112 electrons in a three-dimensional parabolic dot

N = 112 electrons have H = Σ½(pᵢ² + rᵢ²) + ΣV(rᵢⱼ) on ℝ³, in oscillator units, with V = 2/r for each of 6216 pair distances r. This is Hooke's atom with ω = 1/4 in atomic units. E is the ground-state energy.

Bounds are rounded outwards (lower ones down, upper ones up), and the constants in the tangent and Onsager bounds in the safe direction. Gaps come from the printed numbers.

Filling shells gives 2 × 1.5 + 6 × 2.5 + 12 × 3.5 + 20 × 4.5 + 30 × 5.5 + 42 × 6.5 = 588 for V = 0, of which 586.5 is internal. Keeping fractions x of the internal kinetic energy and y of the trap leaves 586.5√(xy).

Tangent: convexity in r² gives 1/r ≥ 3/(2 × 6.25) − r²/(2 × 6.25³). Over 6216 pairs that uses 112 × 2/6.25³ ≤ 0.917504 of the trap, so E ≥ 1.5 + 586.5√0.082496 + 18648/6.25, at least 3153.63.

Pairs: give them 0.4 of the kinetic energy and 0.96 of the trap, as 0.8p²/112 + 0.96r²/224 + 2/r each. Its levels are certified to be at least 0.4969 if even and 0.4972 if odd, and the Young diagram [2⁵⁶] allows the most even pairs, (6216 − 3024)/2 = 1596. So E ≥ 1.5 + 586.5√(0.6 × 0.04) + 1596 × 0.4969 + 4620 × 0.4972 ≥ 3182.47. Giving them everything, as Hall and Post do, yields 3173.17.

Onsager: centre a countercharge 112 on the centre of mass, ρ = 0, filling a ball of radius 6.2. Its potential is at least 168(1 − ρ²/115.32)/6.2, and its self-energy is 7526.4/6.2. Spreading each electron in a ball of radius 6.2/∛112 costs at most 0.9∛112/6.2. As field energy is positive, ΣV + 0.939882 × ½Σρᵢ² ≥ 2 × (1820.9032 − 78.3685) up to rounding, so E ≥ 1.5 + 586.5√0.060118 + 3485.0694, at least 3630.37.

From above, take the closed-shell determinant at internal frequency Ω. By relative quanta q, with 1/r in units of √(Ω/2π):
q | pairs | ⟨1/r⟩ | product
0 | 24311/128 | 2 | 379.859
1 | 68859/64 | 4/3 | 1434.563
2 | 60627/128 | 7/6 | 552.590
3 | 24465/16 | 1 | 1529.063
4 | 30975/64 | 11/12 | 443.652
5 | 39249/32 | 5/6 | 1022.109
6 | 19943/64 | 25/32 | 243.445
7 | 10017/16 | 35/48 | 456.504
8 | 15435/128 | 133/192 | 83.531
9 | 10395/64 | 21/32 | 106.589
10 | 2079/128 | 161/256 | 10.215
The sum is 6262.120, so the energy is 1.5 + 293.25(Ω + 1/Ω) + 4996.449√Ω, and Ω = 0.23 gives E ≤ 3740.17.

Relative to the shift 3740.17 − 588, the gaps are 19% for the tangent, 18% for pairs and 3.5% for Onsager, so 3630.37 ≤ E ≤ 3740.17.

For other N:
N | free | tangent point | tangent bound | radius | Onsager | Ω | upper
56 | 238 | 5 | 1001.76 | 5 | 1129.59 | 0.29 | 1179.30
111 | 581.5 | 6.2 | 3107.34 | 6.2 | 3575.50 | 0.23 | 3684.95
113 | 595.5 | 6.25 | 3200.85 | 6.2 | 3685.12 | 0.23 | 3796.34
224 | 1484 | 7.8 | 9958.32 | 7.75 | 11626.63 | 0.19 | 11884.58